Critical couplings of the well e^(−r²) − e^(−4r²) in two dimensions, from Birman–Schwinger traces

In the continuum in two dimensions, H = −∇² − g v(r) (ħ = 1, mass ½), with v(r) = e^(−r²) − e^(−4r²). Bound states with |m| = 1 appear at couplings g₁ < g₂ < …. Bound the first two from the sums Tₙ = Σⱼ gⱼ⁻ⁿ, then repeat for |m| = 2 and for |m| = 3.

Bounds are rounded outwards (lower ones down, upper ones up). Percentages come from the printed numbers.

At zero energy the radial function is r f, with f″ + 3f′/r = −g v f and f(0) = 1. It decays when the Jost function D(g) = f(∞) vanishes. Expanding f = Σ(−g)ⁿfₙ gives f₀ = 1 and fₙ₊₁(r) = ∫₀^r s v(s) [1 − (s/r)²] fₙ(s) ds/2, and these nested integrals were enclosed with piecewise Taylor polynomials in 0.2 s. With D = Σ(−g)ⁿdₙ:

d₁ = ∫ r v dr/2 = 3/16 = 0.1875
d₂ ≈ 0.009360284, d₃ ≈ 0.0002114811, d₄ ≈ 2.709072×10⁻⁶, d₅ ≈ 2.230450×10⁻⁸, d₆ ≈ 1.278544×10⁻¹⁰

Decimals are shown rounded, and later steps use unrounded values. D is the determinant Π(1 − g/gⱼ) of a positive kernel, so T₁ = d₁, T₂ = d₁T₁ − 2d₂, and so on by Newton's identities:

T₂ ≈ 0.03515625 − 0.01872057 ≈ 0.01643568
T₃ ≈ 0.0030816904 − 0.0017550532 + 0.0006344434 ≈ 0.001961081
T₄ ≈ 0.00036770261 − 0.00015384265 + 0.00003965271 − 0.00001083629 ≈ 0.0002426764
T₅ ≈ 0.00003022496, T₆ ≈ 3.769281×10⁻⁶

Positivity means Tₙ^(−1/n) < g₁ < Tₙ₋₁/Tₙ. By Bonferroni's inequalities, the first zero of D cut off at order n is a lower bound for odd n and an upper one for even n. A validated node count gives 8.0161023 < g₁ < 8.0161024, and brackets give each printed bound's relative error, from the middle of that interval.

n | Tₙ^(−1/n) | Tₙ₋₁/Tₙ | zero at order n
1 | 5.33 (34%) | none | 5.33 (34%)
2 | 7.80 (2.7%) | 11.41 (42%) | none
3 | 7.989 (0.34%) | 8.39 (4.7%) | 7.88 (1.7%)
4 | 8.0120 (0.051%) | 8.082 (0.82%) | 8.0259 (0.12%)
5 | 8.01543 (0.0084%) | 8.030 (0.17%) | 8.01565 (0.0056%)
6 | 8.01598 (0.0015%) | 8.0188 (0.034%) | 8.016118 (0.00020%)

Four traces also define a 2×2 Ritz problem, (T₁ − gT₂)(T₃ − gT₄) = (T₂ − gT₃)², or g² − 92.98349g + 683.6777 = 0. Its roots G₁ ≈ 8.0495 and G₂ ≈ 84.934 give g₁ ≤ 8.050, 1.9 times closer than T₃/T₄, and g₂ ≤ 85.0. Taking G₂⁻⁴ ≈ 1.92×10⁻⁸ out of T₄ raises that trace's bound from 8.01204 to g₁ ≥ 8.01219, which removes 3.7% of its error. Taking G₁⁻² ≈ 0.015433 out of T₂ gives g₂ ≥ 31.5, which is 17% below the node count's g₂ ≈ 38.073.

For |m| = 2, the kernel is [1 − (s/r)⁴]/4:
d₁ = ∫ r v dr/4 = 3/32 = 0.09375
d₂ ≈ 0.003124913, d₃ ≈ 0.00005346407, d₄ ≈ 5.557087×10⁻⁷
T₂ ≈ 0.0087890625 − 0.0062498254 ≈ 0.002539237
T₃ ≈ 0.0002380535 − 0.0002929606 + 0.0001603922 ≈ 0.0001054851
T₄ ≈ 9.889229×10⁻⁶ − 7.934894×10⁻⁶ + 5.012256×10⁻⁶ − 2.222835×10⁻⁶ ≈ 4.743756×10⁻⁶
Then g² − 192.5881g + 3747.228 = 0, so 21.428 ≤ g₁ ≤ 21.97 and, from T₂, 46.3 ≤ g₂ ≤ 171.

For |m| = 3, the kernel is [1 − (s/r)⁶]/6:
d₁ = ∫ r v dr/6 = 1/16 = 0.0625
d₂ ≈ 0.001551871, d₃ ≈ 0.00002116721, d₄ ≈ 1.834255×10⁻⁷
T₂ ≈ 0.003906250 − 0.003103742 ≈ 0.0008025080
T₃ ≈ 0.00005015675 − 0.00009699194 + 0.00006350162 ≈ 0.00001666643
T₄ ≈ 1.0416519×10⁻⁶ − 1.2453889×10⁻⁶ + 1.3229504×10⁻⁶ − 7.337021×10⁻⁷ ≈ 3.855113×10⁻⁷
Then g² − 339.1606g + 12580.92 = 0, so 40.13 ≤ g₁ ≤ 42.4 and, from T₃, 65.6 ≤ g₂ ≤ 297.

In these two cases node counts give g₁ ≈ 21.515 and 40.593, and g₂ ≈ 61.099 and 89.708, so g₂/g₁ goes from 4.75 to 2.84 and 2.21. Bargmann's 1/T₁ now falls short of g₁ by 50% and 61%, and T₂^(−1/2) by 7.8% and 13%. These intervals don't order the second |m| = 1 level and the first |m| = 3 level, which the node count puts at g ≈ 38.073 and 40.593.